The Ising ferromagnet in a field on the deltoidal trihexagonal lattice, from its Lee–Yang zeros

The infinite deltoidal trihexagonal lattice has sites A to F in each cell (r₁,r₂). The bonds are A–B, A–C, A–F(0,−1), B–D(−1,0), B–E, B–E(0,−1), C–D, C–E, C–E(1,−1), D–F, E–F, E–F(−1,0) and their translates, where a bare letter means cell 0. Relative to all spins up, each bond of unlike spins has weight u = e^(−2βJ) = 1/2, and each down spin z = e^(−2βh) = 2/3. Bound p = lim (ln Z)/N per site.

Bounds are rounded outwards (lower ones down, upper ones up), and the table's gaps come from the printed numbers.

By Lee and Yang all zeros lie at z = e^(iθ), so p is the mean of g(x) = ½ ln(1/9 + (2/3)x) over x = 2 − 2cos θ in [0, 4], and g's derivatives alternate in sign. The cluster expansion p = Σ bₖzᵏ gives cₖ = ⟨cos kθ⟩ = −k bₖ, and then ⟨x⟩ = 2 − 2c₁, ⟨x²⟩ = 6 − 8c₁ + 2c₂, and so on.

A cell has two sites of coordination 3, three sites of coordination 4 and one site of coordination 6, twelve bonds, no triangles and six four-rings. Expanding the density of down spins on Weitz's tree of self-avoiding walks gives, per cell of six sites:
6b₁ = 2u³ + 3u⁴ + u⁶, so c₁ = −29/384
6b₂ = 6u⁵ − u⁶ − 6u⁷ + (9/2)u⁸ − 6u¹⁰ − (1/2)u¹², so c₂ = −373/8192
6b₃ = 3u⁶ + 6u⁷ − 12u⁸ − (16/3)u⁹ + 24u¹⁰ − 12u¹¹ − 32u¹² + 12u¹³ + 9u¹⁴ + 9u¹⁶ + (1/3)u¹⁸, so c₃ ≈ −0.02419
6b₄ = 12u⁸ + 2u⁹ − 51u¹⁰ + 60u¹¹ + (147/2)u¹² − 210u¹³ − 57u¹⁴ + 226u¹⁵ − (87/4)u¹⁶ − 60u¹⁷ + 112u¹⁸ − 18u¹⁹ − 57u²⁰ − 12u²² − (1/4)u²⁴, so c₄ ≈ −0.01703
6b₅ = 6u⁹ + 30u¹⁰ − 36u¹¹ − 53u¹² + 270u¹³ − 219u¹⁴ − (4618/5)u¹⁵ + 774u¹⁶ + 1194u¹⁷ − 1149u¹⁸ − 240u¹⁹ + (6018/5)u²⁰ − 570u²¹ − 702u²² + 276u²³ − 55u²⁴ + 24u²⁵ + 156u²⁶ + 15u²⁸ + (1/5)u³⁰, so c₅ ≈ −0.01560
The next cₖ are about −0.0157, −0.0147, −0.0135, −0.0122, −0.0114.

For k = 0, 1, …, the moments mₖ = ⟨xᵏ⟩ begin 1, 413/192, 80033/12288, then about 21.7676, 76.2615, 274.659. The means of (4 − x)xᵏ begin 355/192, 8565/4096, 1123233/262144, then about 10.8090, 30.3874. These means, and the rules and series below, use the unrounded cₖ.

A Gauss, Radau or Lobatto rule replaces the spectrum by a few weighted nodes with the same moments up to order K, fixing none, one or both ends of x's range as nodes. The others are the roots of a polynomial that is orthogonal under the weight which vanishes at those ends. The rule integrates a Hermite interpolant of g, whose remainder has one sign, so rules with a node at 0 give lower bounds and the others upper bounds.
K = 1: Lobatto gives (355/768) g(0) + (413/768) g(4) ≈ −0.5078 + 0.2747, so p ≥ −0.234.
   Gauss gives g(413/192), so p ≤ 0.218.
K = 2: Radau gives 0.28959 g(0) + 0.7104 g(3.028) ≈ −0.3181 + 0.2685, so p ≥ −0.050.
   Radau gives 0.6444 g(1.131) + 0.3556 g(4) ≈ −0.047 + 0.182, so p ≤ 0.135.
K = 3: Lobatto gives 0.2071 g(0) + 0.5231 g(2.049) + 0.2698 g(4) ≈ −0.228 + 0.102 + 0.138, so p ≥ 0.012.
   Gauss, from the roots of x² − 4.1130x + 2.3342, gives 0.4657 g(0.6799) + 0.5343 g(3.433) ≈ −0.133 + 0.234, so p ≤ 0.101.
K = 4: Radau, from the roots of x² − 5.058x + 5.195, gives 0.15946 g(0) + 0.40866 g(1.433) + 0.43188 g(3.625) ≈ −0.175 + 0.013 + 0.200, so p ≥ 0.038.
   Radau, from the roots of x² − 3.1059x + 1.1952, gives 0.3601 g(0.4500) + 0.4246 g(2.656) + 0.2153 g(4) ≈ −0.1600 + 0.1342 + 0.1100, so p ≤ 0.085.

Gaps are relative to the last row's midpoint, p ≈ 0.0646, and K = 9 is skipped.
K | p ≥ | p ≤ | gap/p
5 | 0.050 | 0.076 | 40%
6 | 0.056 | 0.071 | 23%
7 | 0.0600 | 0.0684 | 13%
8 | 0.0619 | 0.0669 | 7.7%
10 | 0.0636 | 0.0655 | 2.9%
These rules and 10 exact moments took 2 s. Up to K = 2 the lower rules don't beat the trivial p ≥ 0. The cluster expansion begins with about 0.05035 + 0.01012 + 0.002389 + 0.0008411 ≈ 0.06370. Over a range of z, until the bounds grow wide, K = 8 gives:
z | p ≥ | p ≤
1/10 | 0.007788 | 0.007789
1/4 | 0.020449 | 0.020450
1/2 | 0.04468 | 0.04508
2/3 | 0.0619 | 0.0669
3/4 | 0.068 | 0.082

The magnetization is M = ⟨(5/9)/(1/9 + (2/3)x)⟩. That function's derivatives have the opposite signs, so the K = 10 rules swap sides and give 0.809 ≤ M ≤ 0.847. Using only |cₖ| ≤ 1 beyond order 10 would leave a gap of 0.0055 in p, 2.9 times the one in the row K = 10.